An electron in a spherical cavity with a metal wall: local-energy bounds

In effective atomic units, H = −½∇² − 1/(4 − r²) acts in the 3D continuum region r < 2, with ψ = 0 at r = 2. The potential is the attraction to the electron's image in the grounded wall. Bound E, the lowest level with ℓ = 0, from both sides. Levels are counted within that sector.

Bounds are rounded outwards (lower ones down, upper ones up). Gaps come from the printed numbers.

Put r = 2x and write the radial function as f(x). On 0 < x < 1,
  Hf = [−(x − x³)f″ − (2 − 2x²)f′ − 2x f]/(8x − 8x³).
The boundary condition is f(1) = 0. If f > 0 inside, E lies between the extremes of the local energy e = Hf/f (Barta). For e to stay finite, f needs f′(0) = 0 and f″(1) = −f′(1).

Degree 3 allows:
  f = (1 − x)(5 + 5x − 4x²) = 5 − 9x² + 4x³,
  f′ = −18x + 12x²,
  f″ = −18 + 24x,
  (8x − 8x³)·Hf = 44x − 48x² − 36x³ + 40x⁴,
  e = (11 + 10x)/(10 + 20x + 2x² − 8x³).
Expand both polynomials in x^j(1 − x)^(3 − j):
j | numerator | denominator | ratio
0 | 11 | 10 | 1.100
1 | 43 | 50 | 0.860
2 | 53 | 72 | 0.736
3 | 21 | 24 | 0.875
The denominators are positive, so f has no other zero and e is a weighted mean of the ratios. Rows 2 and 0 prove 0.736 ≤ E ≤ 1.100.

Degree 7 does better:
  f = (1 − x)(151 + 151x − 68x² − 68x³ + 11x⁴ + 15x⁵ − 4x⁶) = 151 − 219x² + 79x⁴ + 4x⁵ − 19x⁶ + 4x⁷,
  f′ = −438x + 316x³ + 20x⁴ − 114x⁵ + 28x⁶,
  f″ = −438 + 948x² + 80x³ − 570x⁴ + 168x⁵,
  (8x − 8x³)·Hf = 1012x − 2456x³ − 120x⁴ + 2220x⁵ − 112x⁶ − 760x⁷ + 216x⁸,
  e = (253 + 506x + 145x² − 246x³ − 82x⁴ + 54x⁵)/(302 + 604x + 166x² − 272x³ − 114x⁴ + 52x⁵ + 22x⁶ − 8x⁷).
Expand both polynomials in x^j(1 − x)^(7 − j):
j | numerator | denominator | ratio
0 | 253 | 302 | 0.837748
1 | 2277 | 2718 | 0.837748
2 | 8494 | 10132 | 0.838334
3 | 16924 | 20188 | 0.838320
4 | 19359 | 23108 | 0.837762
5 | 12685 | 15140 | 0.837847
6 | 4410 | 5264 | 0.837766
7 | 630 | 752 | 0.837766
Rows 0 and 2 prove 0.837748 ≤ E ≤ 0.838334. Subdivision sharpens that to 0.837748 ≤ E ≤ 0.838092, with e least at x = 0.

The next level in the sector is Δ ≈ 3.62 higher. Polynomials fitted to flatten e about a numerical solution's energy, checked exactly, give:
degree | lower | upper | gap/Δ | seconds
5 | 0.8341 | 0.8419 | 0.0022 | 0.007
7 | 0.837925 | 0.838001 | 2.1e-5 | 0.01
9 | 0.83796206 | 0.83796251 | 1.2e-7 | 0.01

At E ≈ 0.8380 the eigenfunction's series begins 1 − 1.45x² + 0.531x⁴, and f/151 begins 1 − 1.45x² + 0.523x⁴ + 0.0265x⁵. The printed f of degree 7 has ⟨r⟩ ≈ 1.028, against 1.028 for the eigenfunction (both uncertified). Its bounds are 9.5e-5 Δ apart, while its mean energy agrees with E to 1e-8 Δ.

The sector's lowest level of H + gr² is concave in g, with slope ⟨r²⟩. Local-energy bounds put it above 0.849847 at g = 0.01, above 0.826046 at g = −0.01 and below 0.837963 at g = 0. The two chords give 1.1884 ≤ ⟨r²⟩ ≤ 1.1917.